Delsarte–Yudin and Cohn–Woo three-point bounds for 38 particles on the sphere S⁶ with the inverse-cube repulsion 1/r³

N = 38 classical particles lie on the unit sphere in ℝ⁷, and r is the chord between two. The energy E sums 1/r³ over all 703 pairs, and E₀ is its minimum.

Bounds are rounded outwards (lower ones down, upper ones up). The percentages that pairs and triples leave or close come from the printed bounds.

With t = x·y = 1 − r²/2, a pair has f(t) = 1/(2 − 2t)^(3/2). The zonal polynomials of S⁶ are P₁ = t, P₂ = (7t² − 1)/6, P₃ = (3t³ − t)/2, P₄ = (33t⁴ − 18t² + 1)/16, P₅ = (143t⁵ − 110t³ + 15t)/48, … By the addition theorem, each structure factor S_k = 1 + (1/19) Σ_pairs P_k(t) is a sum of squares. For h = Σ c_k P_k,
E = 722 c₀ − 19 h(1) + Σ_pairs (f − h) + 19 Σ_(k≥1) c_k S_k,
so E₀ ≥ 722 c₀ − 19 h(1) if h ≤ f and c₁, c₂, … ≥ 0.

Where should h touch f? The uniform moments are ⟨t^j⟩ = 0, 1/7, 0, 1/21, 0, … If S₁ to S_m vanished, a particle's 37 partners would have Σ t^j = 38⟨t^j⟩ − 1 = −1, 31/7, −1, 17/21, −1, … up to j = m. Rule m, the Gauss or Radau quadrature for these sums, puts w partners at each root t of a polynomial. As f's derivatives are nonnegative, its Hermite interpolant there is an h ≤ f. Each has c_k ≥ 0, and proves E₀ ≥ 19 Σ w f. The last column is the rule's own 1 + Σ w P_(m+1)(t), which no real configuration can make negative. All entries are calculated from the unrounded t and w.
m | polynomial | t (w) | f(t) | lower bound | S_(m+1)
1 | 37t + 1 | −1/37 (37) | 0.3397 | 238.8 | −5.1
2 | (t + 1)(21t − 2) | −1 (4.13), 2/21 (32.87) | 0.1250, 0.4108 | 266.3 | −4.7
3 | 35t² + 7t − 4 | −0.453 (14.67), 0.253 (22.33) | 0.2020, 0.5471 | 288.40 | −0.21
4 | (t + 1)(18t² + 3t − 2) | −1 (0.21), −0.427 (15.09), 0.260 (21.71) | 0.1250, 0.2074, 0.5557 | 289.12 | 1.8
At m = 5, 9t³ + 63t² + 11t − 7 has a root outside (−1, 1). Rule 4 has S₆ = 2.2, S₇ = 0.061, S₈ = 0.76, S₉ = 1.1, S₁₀ = 1.3, and nothing negative up to k = 18, so by duality those degrees add nothing.

For an explicit h of degree 4, round the nodes to −1, −0.4, −0.4, 0.3, 0.3 (doubled where h is tangent). Calculated unrounded and shown to 5 decimals, f's divided differences are
order 0: 0.125, 0.21343, 0.21343, 0.60368, 0.60368
order 1: 0.14739, 0.22868, 0.5575, 1.2936
order 2: 0.13548, 0.46974, 1.05158
order 3: 0.25712, 0.8312
order 4: 0.4416
h = 0.125 + 0.14739(t + 1) + 0.13548(t + 1)(t + 0.4) + 0.25712(t + 1)(t + 0.4)² + 0.4416(t + 1)(t + 0.4)²(t − 0.3)
= 0.34653 + 0.52738t + 0.78377t² + 0.91952t³ + 0.4416t⁴
= 0.47952 + 0.83388 P₁ + 0.87827 P₂ + 0.61301 P₃ + 0.21411 P₄.
Here f − h = (t + 1)(t + 0.4)²(t − 0.3)² f⁽⁵⁾(ξ)/120 ≥ 0, h(1) = 3.01879 and E₀ ≥ 288.8.

Could real particles follow rule 4? Call its shells A, B, C. The polynomials ℓ_a = Σ ℓ_ak P_k that are 1 on shell a and 0 on the others are 0.044 + 0.2308 P₁ + 1.1868 P₂, 0.2981 − 1.8784 P₁ − 2.1766 P₂, 0.6579 + 1.6477 P₁ + 0.9897 P₂. Sums of their products would be uniform averages, so a pair in shell c, at t, would carry 38 Σ ℓ_ak ℓ_bk P_k(t)/n_k − ℓ_a(1)δ_bc − ℓ_b(1)δ_ac triangles with the other sides a and b, where n_k = 1, 7, 27 counts harmonics. The table uses the unrounded t and ℓ, and takes each triangle on one of its sides.
ab on c | Gram determinant | count
AA on A | −4 | −1.156
AB on A | −2.036 | 2.972
AC on A | −0.547 | −2.607
BB on A | −0.729 | −9.11
BC on A | −0.028 | 21.223
CC on A | −0.271 | 3.09
BB on B | 0.298 | 3.02
BC on B | 0.663 | 11.192
CC on B | 0.624 | 10.22
CC on C | 0.832 | 13.573
The count is negative for AA on A, AC on A and BB on A. The count is positive, although a negative determinant forbids the triangle, for AB on A, BC on A and CC on A.

For three distinct particles x, y, z let u = x·y, v = x·z, p = y·z − uv and q = (1 − u²)(1 − v²). The zonal polynomials of the azimuths about x become Q₀ = 1, Q₁ = p, Q₂ = (6p² − q)/5, Q₃ = (8p³ − 3pq)/5, Q₄ = (80p⁴ − 48p²q + 3q²)/35, Q₅ = (24p⁵ − 20p³q + 3pq²)/7, … Averaged over triples, M_k[i, j] = 36⟨u^i v^j Q_k⟩ + ⟨u^(i+j) (1 − u²)^k⟩ is positive semidefinite, by the same addition theorem, and the Gram determinant requires q ≥ p². A semidefinite program adds this up to total degree D, and interval arithmetic verifies its bound.
D | moments | nearest shells t (w) with w > 0.06, uncertified | lower bound | seconds
8 | 40 | −1 (0.1), −0.8 (0.5), −0.42 (14.8), 0.26 (21.6), 0.48 (0.1) | 289.29 | 0.3
10 | 66 | −0.78 (0.6), −0.43 (13.5), −0.19 (1.6), 0.26 (21.2) | 289.43 | 1.2
12 | 101 | −0.84 (0.1), −0.53 (6.7), −0.34 (8.7), 0.08 (1.4), 0.27 (20.1) | 289.52 | 0.8
14 | 146 | −0.56 (4.5), −0.39 (9.5), −0.2 (1.6), 0.21 (6.7), 0.29 (14.6) | 289.57 | 6.2
16 | 203 | …, −0.43 (5.3), −0.3 (5.6), 0.15 (1.6), 0.26 (17), 0.33 (2.8) | 289.58 | 19

The best of 1000 numerical descents has, numerically, 10 kinds of site, with t from −0.645 to 0.457. Its verified energy gives 289.58 ≤ E₀ ≤ 290.89. Random positions average 401.7, so the correlation energy (the amount that the upper bound saves) is 110.8. Pairs alone leave 1.6% of the correlation energy. Triples close 9.6% of that at D = 8, 17.5% at D = 10, 22.6% at D = 12, 25.4% at D = 14 and 26.0% at D = 16, leaving 1.2%.

At D = 10 the gain over pairs (uncertified) falls to 80% without M₀, 20% without M₁, 45% without M₂ and 34% without M₃. It stays above 95% without any one of q ≥ p², M₄ and M₅. At D = 16, S₁ to S₆ are 0, 0.00024, 0, 0.013, 1.9, 1.8 in the relaxed optimum (where 0 means under 10⁻⁴) and 2.5×10⁻⁶, 0.0025, 0.030, 0.065, 2.0, 1.6 in the trial. On the trial, the certificate's slack comes from M₃ (37%), penalized triangles (22%), M₀ (12%), M₂ (12%), M₁ (10%), M₄ (7%) and smaller terms (under 1%). No pair's slack can exceed the gap, so interval bounds on it show that a ground state has every r ≥ 0.44.